Choosing moments to bound the energy of a 12-site piece of the triangular lattice in the extended Hubbard model

The sites, with one orbital each, lie on a triangular grid:

 1   2   3
   4   5       6
     7   8   9  10
  11  12

The 19 nearest-neighbour bonds are 1–2–3, 4–5, 7–8–9–10, 11–12, 1–4, 2–4, 2–5, 3–5, 4–7, 5–7, 5–8, 6–9, 6–10, 7–11, 7–12 and 8–12. The Hamiltonian is H = −t Σ hᵢⱼ + U Σ nᵢ↑nᵢ↓ + V Σ (nᵢ − 1)(nⱼ − 1), where hᵢⱼ = Σσ (c†ᵢσ cⱼσ + h.c.) hops along a bond. Here t = 1, U = 4 and V = 1.5 on the bonds, so energies are in units of t.

E₀ is the lowest energy of this finite lattice model with 12 electrons. Which of nine families of constraints raise a lower bound on it most?

Bounds are rounded outwards (lower ones down, upper ones up), and in the table of candidates, shares between 1.5% and 2% are rounded down. Unless stated otherwise, gaps and percentages come from the printed numbers.

The one-electron levels are −3.724, −2.340, −1.962, −0.740, −0.245, 0.161, 1 (twice), 1.370, 1.441, 1.843 and 2.196, so 12 free electrons close a shell below a gap of 0.839, at a total of −17.70. With the interaction, the best determinant found, which breaks spin symmetry with |n↑ − n↓| up to 0.60, gives E₀ ≤ −9.270, and a Lanczos vector of spin 0 over 853,776 determinants gives E₀ ≤ −10.765. Their difference, 1.495, serves as the correlation energy.

A ground state makes the matrix ⟨A†B⟩ positive semidefinite for A, B in any list of operators, and has ⟨A†(Σnᵢ − 12)⟩ = 0, so the least ⟨H⟩ under these conditions is a lower bound. The first list has 1, cᵢσ, nᵢ, nᵢ↑nᵢ↓, cᵢ↑cᵢ↓, the spins Sᵢ and their adjoints. Averaging over spin rotations and the symmetry (6↔10) leaves 413 unknown moments, and the bound is −17.242. No state has the optimal moments found. They make site 2 empty, single and double with probabilities p₀ = 0.000, p₁ = 1.000 and p₂ = 0.000, for which Cauchy–Schwarz limits √(⟨h₁₂⟩² + ⟨h₂₃⟩² + ⟨h₂₄⟩² + ⟨h₂₅⟩²) to √(8p₁)(√p₀ + √p₂) = 0.00, yet they have √(1.133² + 1.251² + 0.517² + 0.553²) = 1.85.

At site 9 the equations of motion are
  [c₉↑, H] = −c₆↑ − c₈↑ − c₁₀↑ + 4n₉↓c₉↑ + φc₉↑,
  [n₉↓c₉↑, H] = 4n₉↓c₉↑ + φn₉↓c₉↑ − (n₉↓c₆↑ − S⁻₉c₆↓ + c†₆↓c₉↑c₉↓) − (n₉↓c₈↑ − S⁻₉c₈↓ + c†₈↓c₉↑c₉↓) − (n₉↓c₁₀↑ − S⁻₉c₁₀↓ + c†₁₀↓c₉↑c₉↓),
where φ = 1.5(n₆ − 1) + 1.5(n₈ − 1) + 1.5(n₁₀ − 1) is the potential of the other sites.
They suggest some of these nine candidates, each taken together with adjoints, spin-rotated images and i ↔ j:
- Hubbard operators: nᵢ↓cᵢ↑ on the 12 sites
- bond hops: c†ᵢσ cⱼσ′ on the 19 bonds
- spin-dressed electrons: Sᶻᵢcⱼ↑ + S⁻ᵢcⱼ↓ on the 19 bonds
- charge-dressed electrons: nᵢcⱼ↑ on the 19 bonds
- exchange operators: Sᵢ·Sⱼ on the 19 bonds
- spin-dressed Hubbard operators: Sᶻᵢ(nⱼ↓ − ½)cⱼ↑ + S⁻ᵢ(nⱼ↑ − ½)cⱼ↓ on the 19 bonds
- distant spin dressings: Sᶻᵢcₖ↑ + S⁻ᵢcₖ↓ on the 19 pairs i, k two bonds apart
- distant charge dressings: nᵢcₖ↑ on the 19 pairs i, k two bonds apart
- two-site density matrices: ρ ⪰ 0 on the 19 bonds

Each round tries every candidate left. The table gives the share of the remaining gap that it closes, and the best is kept. A row ends when its family is kept, and too large means over 3500 moments. Nothing tried in round 5 reaches 2%, so we stop there. Figures for sets whose bounds aren't printed use unrounded values.

candidate | round 1 | round 2 | round 3 | round 4 | round 5
Hubbard operators | 42% | 5% | 15%
bond hops | 77%
spin-dressed electrons | 0% | 10%
charge-dressed electrons | 45% | 4% | too large | too large | too large
exchange operators | 0% | 1.8% | 4% | 1% | 1%
spin-dressed Hubbard operators | 0% | 0% | too large | too large | too large
distant spin dressings | 0% | 1.7% | too large | too large | too large
distant charge dressings | 15% | 1% | too large | too large | too large
two-site density matrices | 20% | 5% | 6% | 5%

round | added | moments | largest block | seconds for the kept set | E₀ ≥ | gap/correlation energy
1 | bond hops | 1419 | 57 | 1.6 | −12.256 | 100%
2 | spin-dressed electrons | 2174 | 57 | 4.9 | −12.101 | 89%
3 | Hubbard operators | 2561 | 57 | 6.4 | −11.898 | 76%
4 | two-site density matrices | 2561 | 57 | 6.0 | −11.836 | 72%

The Hubbard operators work together with the spin-dressed electrons: they raise the bound by 0.074 in round 2, but by 0.203 in round 3. Once the bond hops are in, the gain from charge-dressed electrons falls from 2.931 to 0.053. Leaving one family out of the final set multiplies its gap by 3.0 (bond hops), 1.23 (spin-dressed electrons), 1.17 (Hubbard operators) and 1.06 (two-site density matrices).

Here are some uncertified moments of the optima found, beside the symmetry-averaged trial state's. Some spin correlations are left out.

moment | round 1 | round 2 | round 4 | trial state
⟨n₁⟩ | 1.063 | 1.066 | 1.072 | 1.087
⟨n₂⟩ | 0.919 | 0.921 | 0.920 | 0.935
⟨n₃⟩ | 1.078 | 1.089 | 1.093 | 1.110
⟨n₄⟩ | 1.028 | 1.032 | 1.031 | 1.031
⟨n₅⟩ | 0.957 | 0.957 | 0.963 | 0.953
⟨n₁↑n₁↓⟩ | 0.157 | 0.162 | 0.178 | 0.203
⟨n₂↑n₂↓⟩ | 0.111 | 0.119 | 0.134 | 0.159
⟨n₃↑n₃↓⟩ | 0.172 | 0.181 | 0.191 | 0.219
⟨n₄↑n₄↓⟩ | 0.161 | 0.174 | 0.200 | 0.206
⟨n₅↑n₅↓⟩ | 0.143 | 0.151 | 0.178 | 0.179
⟨h₁₂⟩ | 1.051 | 1.067 | 1.060 | 1.150
⟨h₁₄⟩ | 0.979 | 0.958 | 0.987 | 1.020
⟨h₂₃⟩ | 1.087 | 1.115 | 1.119 | 1.163
⟨h₂₄⟩ | 0.556 | 0.536 | 0.517 | 0.437
⟨h₂₅⟩ | 0.540 | 0.536 | 0.516 | 0.435
⟨S₁·S₂⟩ | – | −0.221 | −0.221 | −0.221
⟨S₁·S₄⟩ | – | −0.158 | −0.175 | −0.167
⟨S₂·S₃⟩ | – | −0.230 | −0.245 | −0.223
⟨S₂·S₄⟩ | – | −0.002 | 0.001 | 0.012

The mean occupations per one-electron orbital, each rounded on its own, are:

level | round 1 | round 2 | round 4 | trial state
−3.724 | 1.895 | 1.961 | 1.974 | 1.972
−2.340 | 1.956 | 1.932 | 1.942 | 1.937
−1.962 | 1.958 | 1.918 | 1.913 | 1.902
−0.740 | 1.909 | 1.871 | 1.881 | 1.873
−0.245 | 1.861 | 1.834 | 1.770 | 1.765
0.161 | 1.712 | 1.686 | 1.646 | 1.717
1.000 | 0.270 | 0.257 | 0.255 | 0.197
1.370 | 0.099 | 0.117 | 0.131 | 0.125
1.441 | 0.040 | 0.073 | 0.115 | 0.140
1.843 | 0.010 | 0.046 | 0.063 | 0.092
2.196 | 0.020 | 0.049 | 0.055 | 0.084

With the multipliers checked in interval arithmetic, the families kept give −11.836 ≤ E₀ ≤ −10.765. For other values of V, here is the bracket with the first list and Hubbard operators, and the share of it that one more family closes.

V | 0 | 0.5 | 1 | 2 | 4
E₀ ≤ | −8.470 | −9.123 | −9.878 | −11.835 | −22.629
E₀ ≥ | −10.380 | −11.472 | −12.812 | −16.750 | −29.900
bond hops | 21% | 39% | 52% | 68% | 61%
spin-dressed electrons | 66% | 42% | 23% | 6% | 5%
charge-dressed electrons | 21% | 41% | 54% | 65% | 58%
exchange operators | 0% | 0% | 0% | 0% | 0%
spin-dressed Hubbard operators | 24% | 14% | 7% | 1% | 2%
distant spin dressings | 16% | 12% | 7% | 2% | 1%
distant charge dressings | 2% | 21% | 37% | 58% | 52%
two-site density matrices | 8% | 7% | 6% | 5% | 2%